The saturation field of a Heisenberg magnet on an infinite decorated chain of four sites per cell

Site i has spin sᵢ and spin vector Sᵢ (ħ = 1). H is the sum of h over all shifts of the site numbers by multiples of 4. When −BΣᵢ Sᵢᶻ is added, the fully polarized state is a ground state exactly when B ≥ B*. Enclose B* for
  (a) h = S₁·S₄ + S₂·S₄ + S₂·S₇ + S₃·S₄ + S₃·S₅ + S₃·S₆ + S₃·S₈, with all spins 1/2
  (b) h = 2S₁·S₄ + S₂·S₄ + S₂·S₇ + 3S₃·S₄ + 2S₃·S₅ + S₃·S₆ + 2S₃·S₈, with all spins 1/2
  (c) h = S₁·S₄ + S₂·S₄ + S₂·S₇ + S₃·S₄ + S₃·S₅ + S₃·S₆ + S₃·S₈, with spin 1/2 on sites 1, 3 and 4; 1 on site 2
  (d) h = S₁·S₄ + S₂·S₄ + S₂·S₇ + S₃·S₄ + S₃·S₅ + S₃·S₆ + S₃·S₈, with all spins 1

Bounds are rounded outwards (lower ones down, upper ones up). Percentages come from the rounded numbers as printed.

(a) Put nᵢ = sᵢ − Sᵢᶻ ≥ 0 and let J be the couplings. Counted from the polarized state, the energy is Σ Jnᵢnⱼ + Σ (B − Σⱼ Jsⱼ)nᵢ plus the transverse exchange. With |A|² = A†A, that exchange is the cross part of W/2, where
  W = (5/18)|2S₂⁺ + S₇⁺|² + (4/27)|3S₂⁺ + S₇⁺|² + (4/9)|S₃⁺ + 2S₄⁺|² + (1/54)|2S₃⁺ + 3S₄⁺|² + (1/3)|S₃⁺ + 3S₅⁺ + S₈⁺|² + (1/6)|2S₃⁺ + 3S₆⁺ + 2S₈⁺|² + translates.
The rest of W is Σ κᵢSᵢ⁻Sᵢ⁺, and Sᵢ⁻Sᵢ⁺ = nᵢ(2sᵢ + 1 − nᵢ) ≤ 2sᵢnᵢ. Both W and Σ Jnᵢnⱼ are nonnegative and can be dropped. So no number of flips lowers the energy once B ≥ Σⱼ Jsⱼ + κᵢsᵢ at every site:
site | Σⱼ Jsⱼ | κᵢ | field
1 | 1 | 3 | 5/2
2 | 3/2 | 10/9 + 4/3 + 3/2 = 71/18 | 125/36
3 | 5/2 | 5/18 + 4/27 + 4/9 + 2/27 + 1/3 + 2/3 = 35/18 | 125/36
4 | 2 | 16/9 + 1/6 + 1/3 + 2/3 = 53/18 | 125/36
So B* ≤ 125/36.

One magnon, made by Σ uᵢSᵢ⁻, lowers the energy if B < Σ Jsᵢsⱼ(uᵢ − uⱼ)²/Σ sᵢuᵢ². With u = (−1, −2, 6, −3) in every cell,
  B* ≥ [(1/4)·2² + (1/4)·1² + (1/2)·8² + (1/2)·9² + (1/4)·7²]/[(1/2)·1² + (1/2)·2² + (1/2)·6² + (1/2)·3²] = 3.44.

Hence 3.44 ≤ B* ≤ 3.4723, a gap of 0.94% of the lower bound.

(b) Now
  W = (1/4)|4S₂⁺ + S₇⁺|² + (6/7)|S₃⁺ + S₄⁺|² + (5/28)|3S₃⁺ + 4S₄⁺|² + |S₃⁺ + 2S₅⁺ + S₈⁺|² + |S₃⁺ + S₆⁺ + S₈⁺|² + translates.
It is enough that B reach these fields:
site | Σⱼ Jsⱼ | κᵢ | field
1 | 2 | 4 | 4
2 | 3/2 | 4 + 1 = 5 | 4
3 | 9/2 | 1/4 + 6/7 + 45/28 + 1 + 1 = 33/7 | 48/7
4 | 4 | 6/7 + 20/7 + 1 + 1 = 40/7 | 48/7
So B* ≤ 48/7.

With u = (0, −1, 7, −6) in every cell,
  B* ≥ [(1/2)·6² + (1/4)·5² + (1/2)·8² + (5/4)·13² + (1/2)·7²]/[(1/2)·1² + (1/2)·7² + (1/2)·6²] = 292/43 ≥ 6.7906.

Hence 6.7906 ≤ B* ≤ 6.8572, a gap of 0.98% of the lower bound.

(c) Now
  W = (1/6)|3S₂⁺ + 2S₇⁺|² + (1/3)|S₃⁺ + 3S₄⁺|² + (1/3)|S₃⁺ + 3S₅⁺ + S₈⁺|² + (1/6)|2S₃⁺ + 3S₆⁺ + 2S₈⁺|² + translates.
It is enough that B reach these fields:
site | Σⱼ Jsⱼ | κᵢ | field
1 | 1 | 3 | 5/2
2 | 3/2 | 3/2 + 3/2 = 3 | 9/2
3 | 7/2 | 2/3 + 1/3 + 1/3 + 2/3 = 2 | 9/2
4 | 5/2 | 3 + 1/3 + 2/3 = 4 | 9/2
So B* ≤ 9/2.

With u = (−1, −2, 7, −2) in every cell,
  B* ≥ [(1/4)·1² + (3/2)·9² + (1/4)·8²]/[(1/2)·1² + (3/2)·2² + (1/2)·7²] = 551/124 ≥ 4.4435.

Hence 4.4435 ≤ B* ≤ 4.5, a gap of 1.3% of the lower bound.

(d) Now
  W = (5/18)|2S₂⁺ + S₇⁺|² + (4/27)|3S₂⁺ + S₇⁺|² + (4/9)|S₃⁺ + 2S₄⁺|² + (1/54)|2S₃⁺ + 3S₄⁺|² + (1/3)|S₃⁺ + 3S₅⁺ + S₈⁺|² + (1/6)|2S₃⁺ + 3S₆⁺ + 2S₈⁺|² + translates.
It is enough that B reach these fields:
site | Σⱼ Jsⱼ | κᵢ | field
1 | 2 | 3 | 5
2 | 3 | 10/9 + 4/3 + 3/2 = 71/18 | 125/18
3 | 5 | 5/18 + 4/27 + 4/9 + 2/27 + 1/3 + 2/3 = 35/18 | 125/18
4 | 4 | 16/9 + 1/6 + 1/3 + 2/3 = 53/18 | 125/18
So B* ≤ 125/18.

With u = (−1, −3, 8, −4) in every cell,
  B* ≥ [3² + 1² + 2·11² + 2·12² + 9²]/[1² + 3² + 8² + 4²] = 69/10 = 6.9.

Hence 6.9 ≤ B* ≤ 6.9445, a gap of 0.64% of the lower bound.